Excited levels of a Coulomb, logarithmic and linear potential for strangeonium, bounded by tangent power laws

In the continuum in three dimensions, H = −2∇² + V(r), in GeV and GeV⁻¹, for two quarks of mass 0.5, with V(r) = −0.25/r + 0.4 ln r + 0.1r. A level (n,ℓ) has n radial nodes and angular momentum ℓ. Bound (0,5), (1,4), (2,2), (3,1), (2,3), (1,5), (2,8), (0,12) and (8,1), with errors relative to each level's kinetic energy.

Bounds are rounded outwards (lower ones down, upper ones up). Errors and gaps come from the printed numbers.

Here V′ = 0.05(5/r² + 8/r + 2) is positive, and V″ = −0.1(5 + 4r)/r³. If V is a convex function of h(r), each tangent c + a h lies below V and bounds every level from below, by min–max. Concavity gives upper bounds. Any contact radius t is valid. The tables round the best t, and give the tangent's a and c, the level in the potential a h, and the bound that results. Errors are measured from the middle of the node count's intervals, in the last table.

For h = −1/r, rV″ + 2V′ = 0.4/r + 0.2 is positive, so V is convex in h. Then a = 0.05(5 + 8t + 2t²) and c = 0.2(2 + t + 2 ln(t)). The Coulomb levels give E ≥ c − 0.125a²/N², with N = n + ℓ + 1. This is best where t³V′ = 0.05t(5 + 8t + 2t²) equals 4N².
level | N | t | a | c | level of a h | lower | error
(0,5) | 6 | 10 | 14.25 | 3.3210 | −0.7051 | 2.615 | 10%
(1,4) | 6 | 10 | 14.25 | 3.3210 | −0.7051 | 2.615 | 29%
(2,2) | 5 | 8.8 | 11.514 | 3.0299 | −0.6629 | 2.367 | 53%
(3,1) | 5 | 8.8 | 11.514 | 3.0299 | −0.6629 | 2.367 | 69%
(2,3) | 6 | 10 | 14.25 | 3.3210 | −0.7051 | 2.615 | 46%
(1,5) | 7 | 11.3 | 17.539 | 3.6299 | −0.7847 | 2.845 | 26%
(2,8) | 11 | 15.6 | 30.83 | 4.619 | −0.982 | 3.63 | 28%
(0,12) | 13 | 17.6 | 38.266 | 5.0672 | −1.0831 | 3.984 | 5.1%
(8,1) | 10 | 14.6 | 27.41 | 4.392 | −0.939 | 3.45 | 83%

For h = r², rV″ − V′ = −0.75/r² − 0.8/r − 0.1 is negative, so V is concave in h. Then a = 0.025(5 + 8t + 2t²)/t³ and c = 0.025(−15/t − 8 + 2t + 16 ln(t)). The oscillator gives E ≤ c + M√(2a), with M = 4n + 2ℓ + 3. This is best where t³V′ = 0.05t(5 + 8t + 2t²) equals M².
level | M | t | a | c | level of a h | upper | error
(0,5) | 13 | 10.7 | 0.0065218 | 1.2481 | 1.4847 | 2.733 | 5.6%
(1,4) | 15 | 11.8 | 0.0057497 | 1.3455 | 1.6085 | 2.954 | 14%
(2,2) | 15 | 11.8 | 0.0057497 | 1.3455 | 1.6085 | 2.954 | 23%
(3,1) | 17 | 13 | 0.0050865 | 1.4471 | 1.7146 | 3.162 | 28%
(2,3) | 17 | 13 | 0.0050865 | 1.4471 | 1.7146 | 3.162 | 20%
(1,5) | 17 | 13 | 0.0050865 | 1.4471 | 1.7146 | 3.162 | 12%
(2,8) | 27 | 18.1 | 0.003394 | 1.843 | 2.225 | 4.07 | 12%
(0,12) | 27 | 18.1 | 0.0033940 | 1.8426 | 2.2245 | 4.068 | 2.5%
(8,1) | 37 | 23 | 0.002562 | 2.188 | 2.649 | 4.84 | 26%

For h = r, V″ = −0.1(5 + 4r)/r³ is negative, so V is concave in h. Then a = 0.05(5/t² + 8/t + 2) and c = 0.1(−5/t − 4 + 4 ln(t)). By scaling, E ≤ c + 2ε(0.5a)^(2/3), where ε is a node-count bound for −∇² + r.
level | ε | t | a | c | level of a h | upper | error
(0,5) | 6.4931 | 10.5 | 0.14036 | 0.4929 | 2.2095 | 2.703 | 1.5%
(1,4) | 6.9993 | 11.4 | 0.13701 | 0.5296 | 2.3437 | 2.874 | 3.9%
(2,2) | 6.8689 | 11.2 | 0.13771 | 0.5217 | 2.3078 | 2.830 | 7.3%
(3,1) | 7.4057 | 12.1 | 0.134765 | 0.5560 | 2.4526 | 3.009 | 9.1%
(2,3) | 7.5047 | 12.3 | 0.13417 | 0.5632 | 2.4781 | 3.042 | 5.8%
(1,5) | 7.637 | 12.6 | 0.13332 | 0.5738 | 2.5111 | 3.085 | 3.1%
(2,8) | 10.383 | 17.5 | 0.123673 | 0.7163 | 3.2473 | 3.964 | 2.5%
(0,12) | 10.645 | 18 | 0.1229938 | 0.72837 | 3.31699 | 4.0454 | 0.44%
(8,1) | 12.4 | 21 | 0.119615 | 0.7940 | 3.7928 | 4.587 | 6.5%

A validated node count gives the true levels. They are shown with the gap between the best bounds above, the uncertified kinetic energy and mean radius, and the local power 1 + rV″/V′ there:
level | E between | envelope gap | ⟨T⟩ | ⟨r⟩ | power
(0,5) | 2.6917 and 2.6918 | 12% | 0.737 | 10.5 | 0.70
(1,4) | 2.8432 and 2.8433 | 33% | 0.783 | 11.4 | 0.72
(2,2) | 2.7734 and 2.7735 | 60% | 0.773 | 11.1 | 0.71
(3,1) | 2.9346 and 2.9347 | 78% | 0.821 | 12.1 | 0.73
(2,3) | 2.9940 and 2.9941 | 52% | 0.828 | 12.3 | 0.73
(1,5) | 3.0591 and 3.0592 | 29% | 0.839 | 12.5 | 0.74
(2,8) | 3.9369 and 3.9370 | 31% | 1.08 | 17.5 | 0.80
(0,12) | 4.04046 and 4.04047 | 5.5% | 1.11 | 18.0 | 0.81
(8,1) | 4.5046 and 4.5047 | 90% | 1.27 | 21.1 | 0.83

Of the eight steps between these levels in order of energy, the envelopes prove (1,5) < (2,8) and (2,8) < (0,12). Convexity in −1/r itself (Baumgartner–Grosse–Martin) puts (1,4) above (0,5), (2,3) above (1,4) and (3,1) above (2,2), in fact by 0.15, 0.15 and 0.16. Concavity in r² puts (2,2) below (1,4), (3,1) below (2,3) and (2,3) below (1,5), in fact by 0.070, 0.059 and 0.065.